BeB⁸⁺ at a bond length of 4, lowest π state: a moment bootstrap for the energy, and which identities to add

An electron moves around two fixed nuclei on the z axis: A, of charge 5, at z = −2, and B, of charge 4, at z = 2. The boron nucleus is A, not B. The electron's distances are a from A and b from B. E is the lowest level with angular momentum 1 about the z axis. In atomic units, without the constant Coulomb energy between A and B,
  H = −∇²/2 + V, with V = −5/a − 4/b.
A large variational calculation gives E ≈ −4.11764 (computed), and the continuum for this symmetry starts at 0. The task is to prove a lower bound without a basis set.

Use the prolate spheroidal coordinates λ = (a + b)/4 and μ = (a − b)/4, and let p = λ² − μ², so that λ ≥ 1, −1 ≤ μ ≤ 1 and V = μ/(2p) − 9λ/(2p). The lowest state is unique and has no nodes beyond those that its symmetry forces, so it is χ times a function of λ and μ, where χ = x + iy. As ∇²χ = 0, ∇²(χf) = χΔf, where Δf = ∇²f + 2∇χ·∇f/χ. Then
  |∇λ|² = (λ² − 1)/(4p), |∇μ|² = (1 − μ²)/(4p), ∇λ·∇μ = 0, Δλ = λ/p, Δμ = −μ/p.

Let ψ be the lowest state, ⟨X⟩ the mean of X with weight |ψ|², and g = ∇ ln(ψ/χ). For any function f, ⟨f(H − E)⟩ = 0, which after integrating by parts reads
  ⟨f|g|²/2 + f(V − E) − Δf/4⟩ = 0.
For any vector field Y, integrating by parts gives
  ⟨Y·g + div Y/2⟩ = 0,
where div includes the weight |χ|², so that div(h∇v) = ∇h·∇v + hΔv. Here Y and ∇f must stay bounded near the charges, have no jumps, and grow at most like a power, so that no boundary term is left. The bootstrap keeps a few of these identities, forgets that they come from a wave function, and allows any probability distribution of the configuration and of g that satisfies them. The bound is the lowest energy of any allowed distribution. An identity that this distribution already satisfies can't improve it alone. One that it violates may not either, if other distributions tie with it. To prove a bound, add the identities with multipliers, so that f and Y become sums. Completing the square in g gives
  ⟨f(V − E) − Δf/4 + div Y/2 − |Y|²/(2f)⟩ ≤ 0, provided that f ≥ 0.
So if the function in these brackets is nowhere negative with E₀ in place of E, then (E − E₀)⟨f⟩ ≥ 0, and E ≥ E₀. “Proved” means that this was verified rigorously for all configurations by Bernstein subdivision. Proved bounds are rounded down, and the gaps and their percentages come from the bounds and E as printed. Limits are for ε → 0⁺, and a vanishing probability can still add to a mean that is large there. The distributions are rounded, so they meet even the kept identities only to within about 3% of their terms.

Each round scans a list of 28 simple identities for single additions, taking each f with its matching Y. It also looks for groups, by adding all the identities up to some degree and, if they gain, dropping the least useful in turn. It sets aside additions that gain too little, are numerically doubtful, or would bring more than 6 new identities or 17 in all. Of the rest it keeps the one with the largest estimate of ln(old gap/new gap)/(n + 1), even if another has a better bound. Here n is the number of identities added, and the gap is to the computed E. Any other additions shown are picked afterwards, and only if their bounds are worse and don't nearly tie. The tests on the distributions also come afterwards, and play no part in the choice.

Start with (1) and (2):
  (1) f = 1: ⟨|g|²⟩/2 + ⟨μ/p⟩/2 − 9⟨λ/p⟩/2 − E = 0.
  (2) Y = ∇λ: ⟨∇λ·g⟩ + ⟨λ/p⟩/2 = 0.
With f = 1 and Y = 10∇λ, E ≥ −12.5 is proved, which leaves a gap of 8.4 to the computed E.
The allowed distribution with the lowest energy is about this one (computed), which no wave function has:
  probability 1 at λ = 1/ε + 1, μ = 0 (far away, in the midplane), with g = −10∇λ
  probability 10ε at λ = 1, μ = ε − 1 (at A), with g = −10∇λ

Round 1. Some of the candidate identities, tested on this distribution with E = −12.5:
  (3) Y = λ∇μ: ⟨λ∇μ·g⟩ − ⟨λμ/p⟩/2 = 0.
    Here the left side is 0 + 2.50 ≈ 2.50.
  (4) Y = μ∇μ: ⟨μ∇μ·g⟩ + ⟨1/p⟩/8 − 5⟨μ²/p⟩/8 = 0.
    Here the left side is 0 + 0.63 − 3.13 ≈ −2.50.
  (5) f = λ: ⟨λ|g|²⟩/2 − ⟨λ/p⟩/4 − 9⟨λ²/p⟩/2 + ⟨λμ/p⟩/2 − E⟨λ⟩ = 0.
    Here the left side tends to +∞.
  (6) Y = λ∇λ: ⟨λ∇λ·g⟩ + 5⟨λ²/p⟩/8 − ⟨1/p⟩/8 = 0.
    Here the left side tends to −∞.
  (7) f = μ: ⟨μ|g|²⟩/2 + ⟨μ/p⟩/4 − 9⟨λμ/p⟩/2 + ⟨μ²/p⟩/2 − E⟨μ⟩ = 0.
    Here the left side is 0 − 1.3 + 22.5 + 2.5 + 0 ≈ 23.7.
  (8) Y = μ∇λ: ⟨μ∇λ·g⟩ + ⟨λμ/p⟩/2 = 0.
    Here the left side is 0 − 2.50 ≈ −2.50.
  (9) Y = ∇μ: ⟨∇μ·g⟩ − ⟨μ/p⟩/2 = 0.
    Here the left side is 0 + 2.50 ≈ 2.50.
Adding identities to those kept so far would give (computed):
  (3): E ≥ −10.3
  (4): E ≥ −4.4
  (5) and (6): E ≥ −12.3
  (7) and (8): E ≥ −12.0
  (9): E ≥ −10.1
Keep (4). With f = 1 and Y = 5.4∇λ − 5.4μ∇μ, E ≥ −4.41 is proved, which leaves a gap of 0.29.
The allowed distribution with the lowest energy is about this one (computed), which no wave function has:
  probability 1 at λ = 1.202, μ = −0.82 (0.76 from A), with g = −5.4∇λ − 4.43∇μ

Round 2. Some of the candidate identities, tested on this distribution with E = −4.41:
  (3) as above.
    Here the left side is −0.565 + 0.638 ≈ 0.073.
  (9) as above.
    Here the left side is −0.470 + 0.531 ≈ 0.061.
  (10) Y = λμ∇μ: ⟨λμ∇μ·g⟩ + ⟨λ/p⟩/8 − 5⟨λμ²/p⟩/8 = 0.
    Here the left side is 0.463 + 0.195 − 0.654 ≈ 0.004.
  (11) Y = μ³∇μ: ⟨μ³∇μ·g⟩ + 3⟨μ²/p⟩/8 − 7⟨μ⁴/p⟩/8 = 0.
    Here the left side is 0.259 + 0.326 − 0.512 ≈ 0.073.
  (5) as above.
    Here the left side is 3.77 − 0.39 − 8.42 − 0.64 + 5.30 ≈ −0.38.
  (6) as above.
    Here the left side is −0.93 + 1.17 − 0.16 ≈ 0.08.
Adding identities to those kept so far would give (computed):
  (3): E ≥ −4.330
  (9): E ≥ −4.324
  (10): no gain (meaning under about 1% of what is left to gain)
  (11): E ≥ −4.239
  (5) and (6): E ≥ −4.397
Keep (11). With f = 1 and Y = 5.26∇λ + (2.7μ³ − 7.5μ)∇μ, E ≥ −4.241 is proved, which leaves a gap of 0.12.
The allowed distribution with the lowest energy is about this one (computed), which no wave function has:
  probability 0.87 at λ = 1.208, μ = −0.75 (0.92 from A), with g = −5.26∇λ − 4.49∇μ
  probability 0.13 at λ = 1.21, μ = −1 (on the axis, 0.42 from A), with g = −5.26∇λ − 4.8∇μ

Round 3. Some of the candidate identities, tested on this distribution with E = −4.241:
  (9) as above.
    Here the left side is −0.476 + 0.504 ≈ 0.028.
  (7) as above.
    Here the left side is −2.41 − 0.25 + 5.48 + 0.41 − 3.32 ≈ −0.09.
  (8) as above.
    Here the left side is 0.610 − 0.609 ≈ 0.001.
Adding identities to those kept so far would give (computed):
  (7), (8) and (9): E ≥ −4.154
  (9): E ≥ −4.214
  (8): no gain
Keep (7), (8) and (9). Leaving one of them out would give, for example (computed):
  (8) and (9) alone: E ≥ −4.214
  (7) and (9) alone: E ≥ −4.213
With f = 1 − 0.67μ and Y = (5.18 − 3.5μ)∇λ + (2.83 − 5.583μ + 0.6μ³)∇μ, E ≥ −4.155 is proved, which leaves a gap of 0.037.
The allowed distribution with the lowest energy is about this one (computed), which no wave function has:
  probability 0.805 at λ = 1.211, μ = −0.74 (0.94 from A), with g = −5.19∇λ − 4.49∇μ
  probability 0.12 at λ = 1.21, μ = −1 (on the axis, 0.42 from A), with g = −5.2∇λ − 4.68∇μ
  probability 0.075 at λ = 1.21, μ = 0.8 (0.82 from B), with g = −5.13∇λ + 2.86∇μ

Round 4. Some of the candidate identities, tested on this distribution with E = −4.155:
  (5) as above.
    Here the left side is 3.58 − 0.37 − 8.08 − 0.50 + 5.03 ≈ −0.34.
  (6) as above.
    Here the left side is −0.90 + 1.12 − 0.15 ≈ 0.07.
  (12) Y = μ²∇λ: ⟨μ²∇λ·g⟩ + ⟨λμ²/p⟩/2 = 0.
    Here the left side is −0.481 + 0.482 ≈ 0.001.
  (13) Y = μ²∇μ: ⟨μ²∇μ·g⟩ + ⟨μ/p⟩/4 − 3⟨μ³/p⟩/4 = 0.
    Here the left side is −0.229 − 0.209 + 0.425 ≈ −0.013.
  (3) as above.
    Here the left side is −0.510 + 0.505 ≈ −0.005.
Adding identities to those kept so far would give (computed):
  (5) and (6): E ≥ −4.153
  (12): no gain
  (13): E ≥ −4.140
  (3): no gain
Keep (13). With f = 1 − 0.16μ and Y = (5.19 − 0.8μ)∇λ + (3.49 − 3.763μ − 2.6μ² − 0.95μ³)∇μ, E ≥ −4.141 is proved, which leaves a gap of 0.023.
The allowed distribution with the lowest energy is about this one (computed), which no wave function has:
  probability 0.596 at λ = 1.212, μ = −0.89 (0.64 from A), with g = −5.17∇λ − 4.77∇μ
  probability 0.4 at λ = 1.211, μ = −0.58 (1.3 from A), with g = −5.17∇λ − 4.56∇μ
  probability 0.004 at λ = 1.216, μ = 0.81 (0.81 from B), with g = −5.22∇λ + 2.03∇μ

Round 5. Some of the candidate identities, tested on this distribution with E = −4.141:
  (5) as above.
    Here the left side is 3.72 − 0.38 − 8.19 − 0.60 + 5.02 ≈ −0.43.
  (3) as above.
    Here the left side is −0.588 + 0.597 ≈ 0.009.
  (6) as above.
    Here the left side is −0.91 + 1.14 − 0.15 ≈ 0.08.
  (14) f = λ²: ⟨λ²|g|²⟩/2 + ⟨1/p⟩/8 − 5⟨λ²/p⟩/8 − 9⟨λ³/p⟩/2 + ⟨λ²μ/p⟩/2 − E⟨λ²⟩ = 0.
    Here the left side is 4.51 + 0.15 − 1.14 − 9.92 − 0.72 + 6.08 ≈ −1.04.
  (15) Y = λ²∇λ: ⟨λ²∇λ·g⟩ + 3⟨λ³/p⟩/4 − ⟨λ/p⟩/4 = 0.
    Here the left side is −1.10 + 1.65 − 0.38 ≈ 0.17.
Adding identities to those kept so far would give (computed):
  (3), (5) and (6): E ≥ −4.1251
  (14) and (15): no gain
Keep (3), (5) and (6). Leaving one of them out would give, for example (computed):
  (3) and (5) alone: no gain
  (5) and (6) alone: E ≥ −4.1387
With f = 1 + 1.15λ − 0.06μ and Y = (4.674 + 6.6λ − 0.7μ)∇λ + (1 + 6λ − 8.448μ − 7.5μ² − 2.76μ³)∇μ, E ≥ −4.1253 is proved, which leaves a gap of 0.0077.
The allowed distribution with the lowest energy is about this one (computed), which no wave function has:
  probability 0.557 at λ = 1.18, μ = −0.89 (0.58 from A), with g = −5.43∇λ − 4.81∇μ
  probability 0.4 at λ = 1.21, μ = −0.58 (1.3 from A), with g = −5.39∇λ − 4.61∇μ
  probability 0.039 at λ = 2.2, μ = −1 (on the axis, 2.4 from A), with g = −5.54∇λ − 4.99∇μ
  probability 0.004 at λ = 2.6, μ = 1 (on the axis, 3.2 from B), with g = −5.38∇λ + 0.54∇μ
  probability 0.015ε at λ = 1/ε + 1, μ = 0 (far away, in the midplane), with g = −5.74∇λ − 5.22∇μ

Round 6. Some of the candidate identities, tested on this distribution with E = −4.1253:
  (16) Y = λ²∇μ: ⟨λ²∇μ·g⟩ − ⟨λ²μ/p⟩/2 = 0.
    Here the left side is −0.720 + 0.748 ≈ 0.028.
  (14) as above.
    Here the left side tends to +∞.
  (15) as above.
    Here the left side tends to −∞.
Adding identities to those kept so far would give (computed):
  (16): E ≥ −4.1248
  (14) and (15): E ≥ −4.1203
Keep (14) and (15). Leaving one of them out would give, for example (computed):
  (14) alone: E ≥ −4.1206
With f = 1 − 0.016λ − 0.1706μ + 0.013λ² and Y = (4.5907 + 0.57λ − 0.9μ − 0.07λ²)∇λ + (3.339 + 0.1λ − 3.8256μ − 2.6μ² − 0.95μ³)∇μ, E ≥ −4.1204 is proved, which leaves a gap of 0.0028.
One more round was tried, but did not end in a better proved bound.

With 13 identities, the gap is 0.033% of the first one, and 0.067% of the binding energy.